Barta's bound for the Heisenberg model on a 17-site fragment of the square lattice

For 17 spins 1/2, H = Σ Sᵢ·Sⱼ over 24 bonds: the path 7–8–…–11, 1–2, 1–3, 2–4, 3–4, 3–8, 4–5, 4–9, 5–6, 5–10, 6–11, 7–12, 8–13, 9–14, 10–15, 12–13, 13–14, 14–15, 14–16, 15–17, 16–17. Bound the lowest energy E with total Sᶻ = 1/2, and the step from E to the lowest energy with Sᶻ = 3/2.

Bounds are rounded outwards (lower ones down, upper ones up) unless marked “about”. Errors and the step's range come from the printed bounds.

Rotating the sublattice {1,4,6,8,10,12,14,17} by π about z (Marshall) makes every exchange element −1/2, so E ≥ min Hψ/ψ for any ψ > 0 on the 24,310 configurations with 8 spins down. By Lieb–Mattis the ground state has spin (9 − 8)/2 = 1/2, so E is its energy. If a counts antiparallel bonds, ψ = 1 has Hψ/ψ = 6 − a. As a is at most 24 and averages 24×2×8×9/(17×16) = 216/17, −18 ≤ E ≤ −6.705.

Take ψ = tᵃ with t = 1.28. Exchanging an antiparallel bond's spins adds −½t^(the change in a) to the diagonal energy. The worst configuration at each a:
a | configurations | down spins of the worst | Hψ/ψ
24 | 1 | {1,4,6,8,10,12,14,17} | −6 − ½(4t⁻² + 4t⁻³ + 4t⁻⁴ + 8t⁻⁵ + 4t⁻⁶) ≥ −10.539
22 | 8 | {1,4,6,8,10,12,14,16} | −5 − ½(t² + t⁻¹ + 3t⁻² + 5t⁻³ + 4t⁻⁴ + 5t⁻⁵ + 3t⁻⁶) ≥ −10.132
21 | 16 | {1,4,6,8,10,12,15,16} | −4.5 − ½(t + 1 + 2t⁻¹ + 6t⁻² + 4t⁻³ + 4t⁻⁴ + 3t⁻⁵) ≥ −10.388
20 | 51 | {1,4,5,8,11,12,15,16} | −4 − ½(2 + 4t⁻¹ + 7t⁻² + 5t⁻³ + t⁻⁴ + t⁻⁵) ≥ −10.223
19 | 152 | {1,4,6,8,9,12,15,16} | −3.5 − ½(t² + 2 + 5t⁻¹ + 6t⁻² + 5t⁻³) ≥ −10.296
18 | 312 | {1,4,6,8,9,10,12,17} | −3 − ½(t⁶ + 1 + 4t⁻¹ + 6t⁻² + 6t⁻³) ≥ −10.524
17 | 760 | {1,4,5,7,11,13,14,15} | −2.5 − ½(2t² + 2t + 2 + 6t⁻¹ + 5t⁻²) ≥ −10.289
16 | 1417 | {1,4,6,9,10,12,14,16} | −2 − ½(t⁶ + t² + 2t + 1 + 4t⁻¹ + 4t⁻² + 3t⁻³) ≥ −10.297
15 | 2356 | {1,4,6,9,10,12,14,15} | −1.5 − ½(t⁶ + t³ + t² + t + 2 + 4t⁻¹ + 3t⁻² + 2t⁻³) ≥ −10.162
14 | 3494 | {1,6…10,14,16} | −1 − ½(t⁶ + 2t² + 4t + 1 + 4t⁻¹ + 2t⁻²) ≥ −10.071
13 | 4260 | {1,6…10,14,15} | −0.5 − ½(t⁶ + t³ + 2t² + 4t + 2 + 2t⁻¹ + t⁻²) ≥ −10.033
12 | 4240 | {1,4,5,9,10,12,14,15} | −½(t⁶ + t⁴ + 2t³ + t² + 2t + 2 + 2t⁻¹ + t⁻²) ≥ −9.824
11 | 3244 | {1,7…11,14,15} | 0.5 − ½(t⁶ + t⁵ + t³ + 3t² + 3t + 1 + t⁻¹) ≥ −9.734
10 | 2144 | {2,4,5,9,10,12,14,15} | 1 − ½(t⁶ + t⁵ + t⁴ + 2t³ + 2t² + t + 1 + t⁻¹) ≥ −9.526
9 | 1072 | {1,2,6,11,12,13,14,16} | 1.5 − ½(t⁵ + 3t⁴ + 3t³ + 2t²) ≥ −9.029
8 | 553 | {3,4,5,7…11} | 2 − ½(t⁶ + 2t⁵ + t⁴ + t³ + t² + t + 1) ≥ −7.985
7 | 148 | {1…6,12,13} | 2.5 − ½(t⁶ + t⁵ + 2t³ + 2t² + t) ≥ −5.793
6 | 74 | {1,3,6,7,8,11,12,13} | 3 − ½(t⁶ + 2t⁵ + t⁴ + t³ + t²) ≥ −5.845
5 | 4 | {1,2,4,5,6,9,10,11} | 3.5 − ½(t⁵ + 2t⁴ + t³ + t) ≥ −2.591
4 | 4 | {1…6,10,11} | 4 − ½(t⁵ + t⁴ + t³ + t²) ≥ −0.928
So E ≥ −10.539. Raising t worsens the row a = 18, and lowering it a = 24. Numerically, those values of a hold 12% and 7.8% of the true state's weight.

For comparison, H is the sum of the stars of 2 and 4 bonds around {1,4,6,8,10,12,14,17}, with the minima −(2 + 2)/4 and −(4 + 2)/4, so E ≥ −4×1 − 4×1.5 = −10.

The eigenvector certifies −9.30173 ≤ E ≤ −9.30172. Barta's and Rayleigh's bounds, each optimized, with parameters counted after symmetry and errors relative to that upper end:
  tᵃ (1 parameter): −10.526 (13%) and −8.722 (6.2%)
  a factor per bond and site (10 parameters, 0.2 s): −10.027 (7.8%) and −8.948 (3.8%)
  + pairs at distance 2 (19 parameters, 0.3 s): −9.843 (5.8%) and −9.213 (0.95%)
  + all pairs (35 parameters, 1 s): −9.666 (3.9%) and −9.253 (0.52%)
Rayleigh's best t is about 1.417, and at its unrounded value Barta's bound is about −14.3.

With 7 spins down, such functions give [−8.972, −8.519]. So by them alone the step lies between −8.972 + 9.253 = 0.281 and −8.519 + 9.666 = 1.147. That sector's eigenvector certifies [−8.55992, −8.55991], and the two eigenvectors narrow the difference to [0.7418, 0.74182].